A moment hierarchy for spins 3/2 on a gyroelongated hexagonal pyramid

All 13 sites have spin s = 3/2. H = Σ J Sᵢ·Sⱼ over 30 bonds:
J = 1 on the path 1–2–…–12, 1–6, 1–7, 1–8, 1–13, 2–8, 2–9, 2–13, 3–9, 3–10, 3–13, 4–10, 4–11, 4–13, 5–11, 5–12, 5–13, 6–12, 6–13, 7–12
It has 6.7×10⁷ states and 12 site symmetries. Enclose its ground-state energy E₀.

Bounds are rounded outwards (lower ones down, upper ones up). Gaps and percentages come from the printed bounds.

Luttinger–Tisza. The matrix J has det(x − J) = x²(x + 2)⁵(x² − 2x − 2)²(x² − 6x + 6). Its lowest eigenvalue is −2 (5-fold), so J + μ ⪰ 0 for μ = 2. Then H + ½Σ μSᵢ² is a sum of squares, and E₀ ≥ −½Σ μ s(s+1) = −½(13×2×3.75) ≥ −48.750. With s² instead, unentangled states have ⟨H⟩ ≥ −29.250.

Or split H into solvable pieces and their symmetry images, and add up the minima. S(A) sums the spins on the sites A:
  0.25 S₁·S(2,6) ≥ −0.25×(3/2)×(3 + 1) = −1.5; likewise S₂·S(1,3), S₃·S(2,4), S₄·S(3,5), S₅·S(4,6) and S₆·S(1,5)
  0.25 S(1,2,13)² ≥ 0.25×(1/2)×(3/2) = 0.1875; likewise S(1,6,13)², S(2,3,13)², S(3,4,13)², S(4,5,13)² and S(5,6,13)²
  0.5 S(1,7,8)² ≥ 0.5×(1/2)×(3/2) = 0.375; likewise S(2,8,9)², S(3,9,10)², S(4,10,11)², S(5,11,12)² and S(6,7,12)²
Pairs in several pieces get their full J: 0.5 + 2×0.25 = 1 on 1–2; 2×0.5 = 1 on 1–13 (and pairs equivalent by symmetry). Subtract the squares' s(s+1) terms, 13.5×3.75 = 50.625. So E₀ ≥ −6×1.5 + 6×0.1875 + 6×0.375 − 50.625 = −56.25.

From above, couple spins of sizes a and b to c (a ⊗ b → c), step by step. In a coupled state Sᵢ acts as gᵢS(A) (projection theorem), with g = 1 at first. Joining A to B adds the energy K times the product S(A)·S(B), where K = Σ J gᵢgⱼ over the bonds between them:
  Align S(1,3,5) to 9/2: g = 1/3.
  Align S(2,4,6) to 9/2: g = 1/3.
  Align S(8,12) to 3: g = 1/2.
  Align S(9,11) to 3: g = 1/2.
  S(9,11) with S₁₀, 3 ⊗ 3/2 → 3/2: product (3.75 − 12 − 3.75)/2 = −6, K = 2×1×(1/2) = 1, energy −6; g scales by (12 − 6)/3.75 = 8/5 and −3/5.
  S₇ with S(9,10,11), 3/2 ⊗ 3/2 → 3: product (12 − 3.75 − 3.75)/2 = 2.25, K = 0, energy 0; g scales by 1/2 and 1/2.
  S(7,9,10,11) with S(8,12), 3 ⊗ 3 → 0: product (0 − 12 − 12)/2 = −12, K = 2×1×(1/2)×(1/2) + 2×1×(2/5)×(1/2) = 0.9, energy −10.8.
  S(1,3,5) with S(2,4,6), 9/2 ⊗ 9/2 → 2: product (6 − 24.75 − 24.75)/2 = −21.75, K = 6×1×(1/3)×(1/3) = 2/3, energy −14.5; g scales by 1/2 and 1/2.
  S(1…6) with S₁₃, 2 ⊗ 3/2 → 1/2: product (0.75 − 6 − 3.75)/2 = −4.5, K = 6×1×(1/6) = 1, energy −4.5.
So E₀ ≤ −6 − 10.8 − 14.5 − 4.5 = −35.8, with S = 1/2 carried by S(1…6,13).

Matrix-product states of spin 1/2 keeping 10, 30, 100 and 300 multiplets (20 s) certify E₀ ≤ −37.431, −38.234, −38.490 and −38.565. From below, minimize ⟨H⟩ over moments that obey ⟨O†O⟩ ≥ 0 for O in a growing span of operators, and two commutator conditions that any ground state meets. Quadratics are Sᵢ·Sⱼ, Sᵢ×Sⱼ and the symmetric traceless tensors SᵢᵃSⱼᵇ (also with i = j). Gaps are relative to the best trial energy, −38.565:
  the identity and the 13 spins, which is Luttinger–Tisza with the best μ (11 moments, <0.1 s): E₀ ≥ −48.750, gap 26%
  + quadratics on the 30 bonds (152 moments, 0.2 s): E₀ ≥ −40.914, gap 6.1%
  + quadratics on 63 pairs within distance 2 (302 moments, 0.4 s): E₀ ≥ −40.659, gap 5.4%
  + quadratics on all 78 pairs (308 moments, 0.6 s): E₀ ≥ −40.579, gap 5.2%
  + ⟨[H, Sᵢ·Sⱼ×Sₖ]⟩ = 0 (308 moments, 0.5 s): E₀ ≥ −40.546, gap 5.1%
  + ⟨[O†, [H, O]]⟩ ≥ 0 (308 moments, 1 s): E₀ ≥ −40.261, gap 4.4%
  + Sᵢ(Sⱼ·Sₖ) and Sᵢ·Sⱼ×Sₖ on connected sites (2838 moments, 17 s): E₀ ≥ −39.518, gap 2.5%
So −3.0399 ≤ E₀/13 ≤ −2.9665. Entanglement gains at least −29.25 + 38.565 = 9.315, and the enclosure's width, 0.953, is 10% of that.

The quadratics gain 8.171 in reaching −40.579. That bound falls to −41.928 (17% of the gain lost) without Sᵢ·Sⱼ, falls to −47.596 (86% of the gain lost) without Sᵢ×Sⱼ and falls to −40.614 (under 1% of the gain lost) without the tensors.

Uncertified mean ⟨Sᵢ·Sⱼ⟩ in the last relaxation (trial state in brackets), for 63 of the 78 pairs:
  distance 1: −1.93 (−2.14) on 6 pairs like 1–2, −0.67 (−0.41) on 12 pairs like 1–7, −0.95 (−0.89) on 6 pairs like 1–13, −2.37 (−2.58) on 6 pairs like 7–8
  distance 2: 1.16 (1.65) on 6 pairs like 1–3, −0.34 (−1.09) on 3 pairs like 1–4, 0.68 (0.31) on 12 pairs like 1–9
  distance 3: −0.47 (−0.24) on 12 pairs like 1–10
The pieces' gap of 46% arises as the trial state's unrounded correlations give 0.25 S₁·S(2,6) ≈ −1.07 against −1.5, 0.25 S(1,2,13)² ≈ 0.85 against 0.1875 and 0.5 S(1,7,8)² ≈ 2.2 against 0.375.

With ⟨H⟩ at most the trial energy, quadratics and commutators certify that in any ground state ⟨Sᵢ·Sⱼ⟩, averaged over the 12 pairs like 1–7, is in [−1.66, −0.13], out of [−3.75, 2.25]. Likewise S(S+1) ≤ 7.2, so the total spin is at most 3/2.